LiB⁷⁺ at a bond length of 0.4, 3pπ state: a lower bound for an excited state, by cutting at its nodes

An electron moves around two fixed nuclei on the z axis: A, of charge 5, at z = −0.2, and B, of charge 3, at z = 0.2. The boron nucleus is A, not B. The electron's distances are a from A and b from B. In atomic units, without the constant Coulomb energy between A and B,
  H = −∇²/2 + V, with V = −5/a − 3/b.
Use the prolate spheroidal coordinates λ = 5(a + b)/2 and μ = 5(a − b)/2, and let p = λ² − μ², so that λ ≥ 1, −1 ≤ μ ≤ 1 and V = 10μ/p − 40λ/p. The eigenfunctions with angular momentum 1 about the axis can be taken to be (x + iy) times a function of λ times a function of μ. E is the energy of the one with one node in λ and no nodes in μ, named here by its united-atom limit. Numerically, E ≈ −3.31953 (computed). The task is to prove E ≥ −3.322 without a basis set.

With the factor x + iy taken out, 0.08p(H + 3.322) acts as the sum of
  L = −(λ² − 1)∂²/∂λ² − 4λ∂/∂λ + 0.26576λ² − 3.2λ and
  M = −(1 − μ²)∂²/∂μ² + 4μ∂/∂μ + 0.8μ − 0.26576μ².
Let F be L's eigenvalue with one node, and G be M's with no nodes. If −3.322 is replaced by a higher energy, F + G falls, because p > 0, and it vanishes at E. So the claim is that F + G ≥ 0. Numerically F ≈ 0.09127 and G ≈ −0.08622, so the two lower bounds can afford to lose 0.00505 between them.

To bound an eigenvalue with n nodes, cut the range at any n points. Vanishing there is n conditions, so by the min–max principle the eigenvalue is at least the lowest of the pieces' own lowest eigenvalues, for functions that vanish at the cuts. Nothing is lost if the cuts are at the true nodes. By Barta's inequality, a piece's lowest eigenvalue is at least the infimum of w = Lφ/φ, or Mφ/φ, for any smooth φ that is positive inside it. Take φ to be exp(−S) times a factor that vanishes at the cuts, with separate coefficients in S on each piece. Each round works on one variable, and first tries moving its cuts, if any are free to move. If there are none, or that wins back too little of the loss, it adds a term instead. The terms to try are drawn at random from a short list, with some constants sized from the computed mean of λ on its outermost piece. They are judged by the total over the pieces, since moving the cuts can share out a gain. Optimized values are only computed. The losses come from the printed numbers, as does the final percentage, which is rounded up.

A hydrogen-like 3p orbital with this energy has its radial node at r ≈ 0.776. At that distance from the axis in the midplane, λ = √(1 + 25r²), so first cut at λ = 4. With only λ in S, some piece has no bound (computed), so include ln(λ) too.
On 1 ≤ λ ≤ 4, with φ = (4 − λ) exp(−αλ − β ln(λ)),
  w = −β(λ² − 1)/λ² + 4β + (4α − 3.2)λ + 0.26576λ² − 2β(λ² − 1)/(λ(4 − λ)) − 2α(λ² − 1)/(4 − λ) + 4λ/(4 − λ) − (β/λ + α)²(λ² − 1).
The best choice is α ≈ 0.531 and β ≈ −0.014, for which inf w ≈ 0.47.
On λ ≥ 4, with φ = (λ − 4) exp(−αλ − β ln(λ)),
  w = −β(λ² − 1)/λ² + 4β + (4α − 3.2)λ + 0.26576λ² + 2β(λ² − 1)/(λ(λ − 4)) + 2α(λ² − 1)/(λ − 4) − 4λ/(λ − 4) − (β/λ + α)²(λ² − 1).
The best choice is α ≈ 0.491 and β ≈ 0.171, for which inf w ≈ −0.77.

μ needs no cut.
On −1 ≤ μ ≤ 1, with φ = exp(−αμ),
  w = −α²(1 − μ²) + (0.8 − 4α)μ − 0.26576μ².
The best choice is α ≈ 0.200, for which inf w ≈ −0.266.

Round 1. The bounds lose 0.86 on F and 0.18 on G, so work on F. The lowest piece is λ ≥ 4. A piece's level rises as it shrinks, so adjust the cut numerically, towards equal bounds. Rounded, the new cut is at λ = 4.28, and inf w on the pieces is 0.0817 and 0.0835.

Round 2. The bounds lose 0.0096 on F and 0.18 on G, so work on G. The best S is about 0.2μ, for which w is −0.22, −0.10, −0.04, −0.08 and −0.18 at μ = −0.9, −0.5, 0, 0.4 and 0.8. Try another term in S:
  term | inf w
  μ⁴ | −0.13743
  μ² | −0.08921
  ln(2 − μ) | −0.10475
Keep μ², so that S = αμ + βμ².

Round 3. The bounds lose 0.0096 on F and 0.0030 on G, so work on F. An attempt to move the cut gains little. The piece whose bound is furthest below its own computed level is 1 ≤ λ ≤ 4.28, where the best S is about 0.50302λ − 0.0539 ln(λ), for which w is 0.0933, 0.0899, 0.0818, 0.1232 and 0.4322 at λ = 1.2, 1.9, 2.6, 3.4 and 4. Try another term in S:
  term | inf w on each piece
  1/(10 + λ) | 0.08952, 0.08919
  λ² | 0.08809, 0.08354
  1/λ | 0.09164, 0.08952
On the unbounded piece, λ² or λ³ would send w to −∞, so neither is ever used there, and the last entry in such a row is just the old bound.
Keep 1/λ, which has the highest total, so that S = αλ + β ln(λ) + γ/λ.

Round 4. The bounds lose 0.0018 on F and 0.0030 on G, so work on G. The best S is about 0.20266μ − 0.0234μ², for which w is −0.0743, −0.0877, −0.0879, −0.0846 and −0.0855 at μ = −0.9, −0.5, 0, 0.4 and 0.8. Try another term in S:
  term | inf w
  μ⁴ | −0.08834
  ln(2 + μ) | −0.08742
  1/(2 + μ) | −0.08780
  μ³ | −0.08625
  μ⁶ | −0.08826
Keep μ³, so that S = αμ + βμ² + γμ³.

The bounds are now about 0.08952 and −0.08625, whose sum is safely positive. So it is enough to prove F ≥ 0.088 and G ≥ −0.088. On each piece, try subsets of the terms, and keep the fewest that leave room for rounding. Round their coefficients one at a time, optimizing the rest again. With these rounded coefficients, each piece's inequality is one for a polynomial on an interval, and is proved by Bernstein subdivision:
  1 ≤ λ ≤ 4.28: φ = (4.28 − λ) exp(−S) with S = 0.513λ − 0.09 ln(λ) − 0.03/λ gives w ≥ 0.088
  λ ≥ 4.28: φ = (λ − 4.28) exp(−S) with S = 0.5154λ − 0.102 ln(λ) − 0.05/λ gives w ≥ 0.088
  −1 ≤ μ ≤ 1: φ = exp(−S) with S = 0.203μ − 0.0225μ² − 0.001μ³ gives w ≥ −0.088
Hence F + G ≥ 0, and E ≥ −3.322, which is within 0.075% of the computed E.